Ge–H stretches of germane with 2 quanta

In germane (SMILES [GeH4]), take 4 Ge–H bonds that share their Ge atom, and no other motion. With Δrᵢ a bond's extension and Morse parameters a = 1.44 Å⁻¹, let xᵢ = aᵢΔrᵢ ∈ ℝ, pᵢ = −i∂/∂xᵢ and yᵢ = 1 − exp(−xᵢ). Masses, angles and B3LYP/def2-SVP force constants, rounded, give in cm⁻¹

H = 35.2(p₁² + p₂² + p₃² + p₄²) − 0.32(p₁p₂ + p₁p₃ + p₁p₄ + p₂p₃ + p₂p₄ + p₃p₄) + 32800(y₁² + y₂² + y₃² + y₄²) + 210(y₁y₂ + y₁y₃ + y₁y₄ + y₂y₃ + y₂y₄ + y₃y₄).

With eigenvalues E₀ ≤ E₁ ≤ … counted by multiplicity, enclose the cluster E₅ to E₁₄, in which the bonds share 2 quanta. All claims are about this model, not about experiment.

Bounds, including derived ones and the highest Ritz value, are rounded outwards (lower ones down, upper ones up), and the fraction paid for each cross term is rounded up. Percentages come from the printed numbers.

Uncoupled, the Morse levels are 2149.009(v + ½) − 35.2(v + ½)². In products of those states the cluster's diagonal energies are 8350.7 for |2000⟩, |0200⟩, |0020⟩, |0002⟩; 8421.3 for |1100⟩, |1010⟩, |1001⟩, |0110⟩, |0101⟩, |0011⟩. Moving one quantum gives elements such as ⟨2000|H|1100⟩ = −1.9 and ⟨1100|H|1010⟩ = −1.4; for harmonic bonds 1 and 2 with a single quantum it would be −0.16·30.53 + 105/30.53 = −1.4, where 30.53 is √(32800/35.2). The eigenvalues of this block are the usual local-mode estimate, and are not bounds.

To count levels, pay for each cross term out of its two squares (2|ab| ≤ a² + b²). That leaves 0.985 of the pᵢ² terms and 0.988 of the yᵢ² terms, so H is at least a sum of Morse oscillators with levels 2119.995(v + ½) − 34.672(v + ½)². It gives E₅ ≥ 8237.2, which is 113 too low. But it has just 15 states with at most 2 quanta, and the lowest of the others, |0003⟩, proves E₁₅ ≥ 10149.2.

That is 1725 above the highest Ritz value in those 15 products, 8424.03, so Temple's inequality, with that Ritz vector's variance, gives E₁₄ ≥ 8423.70. For the other levels it would divide by spacings inside the cluster. Lehmann's method needs only the outer gap: if (H − λ)(H − 10149.2) is negative on a j-dimensional space, then E_(15−j) > λ. The table gives the distance between Lehmann's and Ritz's bounds before rounding (but with their floating-point margins), for three levels and for the widest in the cluster, which is also given relative to the cluster's spread of 73.9.

quanta in the basis | functions | E₀ | E₅ | E₁₄ | widest | widest/spread | time
≤ 2 | 15 | 0.0045 | 0.49 | 0.32 | 0.95 | 1.3% | 100 ms
≤ 4 | 70 | 2.2×10⁻⁵ | 0.050 | 0.028 | 0.068 | 0.092% | 400 ms
≤ 6 | 210 | 4.6×10⁻⁷ | 0.00041 | 0.00025 | 0.00043 | 0.00058% | 2.5 s

The best enclosures are 4263.05822 ≤ E₀ ≤ 4263.05823 and the following. The last column is the Ritz state's weight on products with all quanta in one bond, uncertified.

level | enclosure | block's eigenvalue | which is | weight
E₅ | [8349.97274, 8349.97316] | 8350.188 | too high | 0.99
E₆, E₇, E₈ | [8350.39261, 8350.39296] | 8350.594 | too high | 1.00
E₉ | [8415.80212, 8415.80256] | 8416.110 | too high | 0.01
E₁₀, E₁₁, E₁₂ | [8421.18343, 8421.18376] | 8421.377 | too high | 0.001
E₁₃, E₁₄ | [8423.88679, 8423.88705] | 8424.023 | too high | 0.00

The same calculation encloses the lower clusters. The lowest 4 levels of a cluster span [5.6191, 5.6193] with 1 quantum and [0.41945, 0.42022] with 2. So for these Ge–H bonds the span provably shrinks from 1 to 2 quanta.

Gaps and ratios use the printed bounds unless stated. Intermediate decimals and uncertified values are each rounded from full precision.